Ranking seven arrangements of BeLiHe⁷⁺ at R = 0.8 bohr

Two electrons (three for doublets and quartets) move in the continuum around fixed charges Z = 4, 3 and 2. In atomic units Ĥ is the sum of h = −∇²/2 − ΣZ/r for each electron and the Coulomb energies among the electrons and among the centres. With R = 0.8, the shapes are:
(a) Be, He and Li lie on a line in that order, with spacings R and 3R/2 (C∞v)
(b) Be, Li and He lie on a line in that order, with spacings R and 3R/2 (C∞v)
(c) He, Li and Be lie on a line in that order, with spacings R and 2R (C∞v)
(d) He, Be and Li lie on a line in that order, with spacings R and 2R (C∞v)
(e) Li, He and Be lie on a line in that order, with spacings R and 2R (C∞v)
(f) Li, Be and He lie on a line in that order, with spacings R and 2R (C∞v)
(g) Be, He and Li lie on a line in that order, with spacings R and 2R (C∞v)
How are their lowest singlets, triplets, doublets and quartets ordered?

Bounds are rounded outwards (lower ones down, upper ones up). Widths come from the printed bounds.

Each shape's own Coulomb energy, and certified bounds on its lowest one-electron levels, are:

shape | centres' energy | lower bounds on the levels of h
(a) | 8/0.8 + 6/1.2 + 12/2 = 21 | 1σ −12.174, 2σ −8.589, 3σ −7.307
(b) | 12/0.8 + 6/1.2 + 8/2 = 24 | 1σ −13.207, 2σ −9.816, 3σ −6.315
(c) | 6/0.8 + 12/1.6 + 8/2.4 ≈ 18.333 | 1σ −10.757, 2σ −9.556, 3σ −6.115
(d) | 8/0.8 + 12/1.6 + 6/2.4 = 20 | 1σ −12.428, 2σ −7.949, 3σ −6.900
(e) | 6/0.8 + 8/1.6 + 12/2.4 = 17.5 | 1σ −10.522, 2σ −9.081, 3σ −6.451
(f) | 12/0.8 + 8/1.6 + 6/2.4 = 22.5 | 1σ −13.264, 2σ −9.185, 3σ −6.054
(g) | 8/0.8 + 6/1.6 + 12/2.4 = 18.75 | 1σ −11.904, 2σ −7.661, 3σ −7.111

The electrons' repulsion is positive, so filling those levels gives a lower bound, called bare. Bazley's bound restores part of the repulsion, by the Cauchy–Schwarz inequality 1/r₁₂ ≥ (Q r₁₂ Q)⁻¹ on a set Q of orbital pairs. Correlated Gaussians give the upper bound. If that lies below Bazley's bound ρ on the next level of the same symmetry (or a later one, if several are treated together), their residual, weighted by the inverse kinetic energy, gives a third lower bound (Temple and Lehmann). The lowest singlet has no node and so is totally symmetric, while for other spins the lower bounds are taken over every symmetry and Gaussians are tried in the likeliest. The leading configurations' weights are uncertified. Energies below include the centres' own, unrounded. Each enclosure's width is divided by the difference between the table's highest and lowest upper bounds, and braces group overlapping enclosures.

singlet | lowest found | bare | Bazley | best enclosure | width
(a) | ¹Σ⁺ (1σ)² 97% | −3.348 | −1.293 | [−1.1231279, −1.1230631] | 0.0027%
(b) | ¹Σ⁺ (1σ)² 97% | −2.414 | −0.501 | [−0.3533271, −0.3532718] | 0.0023%
(c) | ¹Σ⁺ 1σ 2σ 81% | −3.181 | −1.470 | [−1.414287, −1.413473] | 0.034%
(d) | ¹Σ⁺ (1σ)² 98% | −4.856 | −2.726 | [−2.5226145, −2.5225768] | 0.0016%
(e) | ¹Σ⁺ 1σ 2σ 93% | −3.544 | −1.660 | [−1.63942, −1.63800] | 0.058%
(f) | ¹Σ⁺ (1σ)² 97% | −4.028 | −1.999 | [−1.8269082, −1.8268624] | 0.0019%
(g) | ¹Σ⁺ (1σ)² 97% | −5.058 | −3.005 | [−2.7826604, −2.7826283] | 0.0013%

So (g) < (d) < (f) < (e) < (c) < (a) < (b), with (g) the lowest of these by at least 0.2600138. Of 21 comparisons with the upper bounds, the bare bounds settle 2, Bazley's 21 and the best 21. Without the centres' energy the order is (b) < (f) < (d) < (a) < (g) < (c) < (e).

triplet | lowest found | bare | Bazley | best enclosure | width
(a) | ³Σ⁺ 1σ 2σ 97% | 0.237 | 0.918 | [0.930213, 0.930500] | 0.0076%
(b) | ³Σ⁺ 1σ 2σ over 99% | 0.977 | 2.097 | [2.139023, 2.139142] | 0.0032%
(c) | ³Σ⁺ 1σ 2σ over 99% | −1.980 | −1.378 | [−1.3425871, −1.3425421] | 0.0012%
(d) | ³Σ⁺ 1σ 2σ 99% | −0.377 | 0.279 | [0.294916, 0.295129] | 0.0057%
(e) | ³Σ⁺ 1σ 2σ over 99% | −2.103 | −1.624 | [−1.6172001, −1.6171216] | 0.0021%
(f) | ³Σ⁺ 1σ 2σ over 99% | 0.051 | 1.204 | [1.235180, 1.235284] | 0.0028%
(g) | ³Σ⁺ 1σ 2σ 87% | −0.815 | −0.251 | [−0.234468, −0.234106] | 0.0096%

So (e) < (c) < (g) < (d) < (a) < (f) < (b), with (e) the lowest of these by at least 0.2745345. Of 21 comparisons with the upper bounds, the bare bounds settle 15, Bazley's 21 and the best 21. Without the centres' energy the order is (b) < (f) < (a) < (d) < (c) < (e) < (g).

doublet | lowest found | bare | Bazley | best enclosure | width
(a) | ²Σ⁺ | −11.937 | −8.531 | [−8.3551, −8.3382] | 1.7%
(d) | ²Σ⁺ | −12.805 | −9.382 | [−9.17160, −9.16163] | 1.0%
(e) | ²Σ⁺ | −12.625 | −9.571 | [−9.3622, −9.3367] | 2.6%

No doublet was sought for (b), (c), (f) or (g). For the others (e) < (d) < (a), with (e) the lowest of these by at least 0.16510. Of 3 comparisons with the upper bounds, the bare bounds settle 0, Bazley's 2 and the best 3. Without the centres' energy the order is (a) < (d) < (e).

quartet | lowest found | bare | Bazley | best enclosure | width
(a) | ⁴Σ⁺ | −7.070 | −4.674 | [−4.6405, −4.6269] | 0.73%
(d) | ⁴Σ⁺ | −7.277 | −5.066 | [−5.0328, −5.0177] | 0.81%
(e) | ⁴Σ⁺ | −8.554 | −6.515 | [−6.4982, −6.4832] | 0.81%

No quartet was sought for (b), (c), (f) or (g). For the others (e) < (d) < (a), with (e) the lowest of these by at least 1.4504. Of 3 comparisons with the upper bounds, the bare bounds settle 0, Bazley's 3 and the best 3. Without the centres' energy the order is (a) < (d) < (e).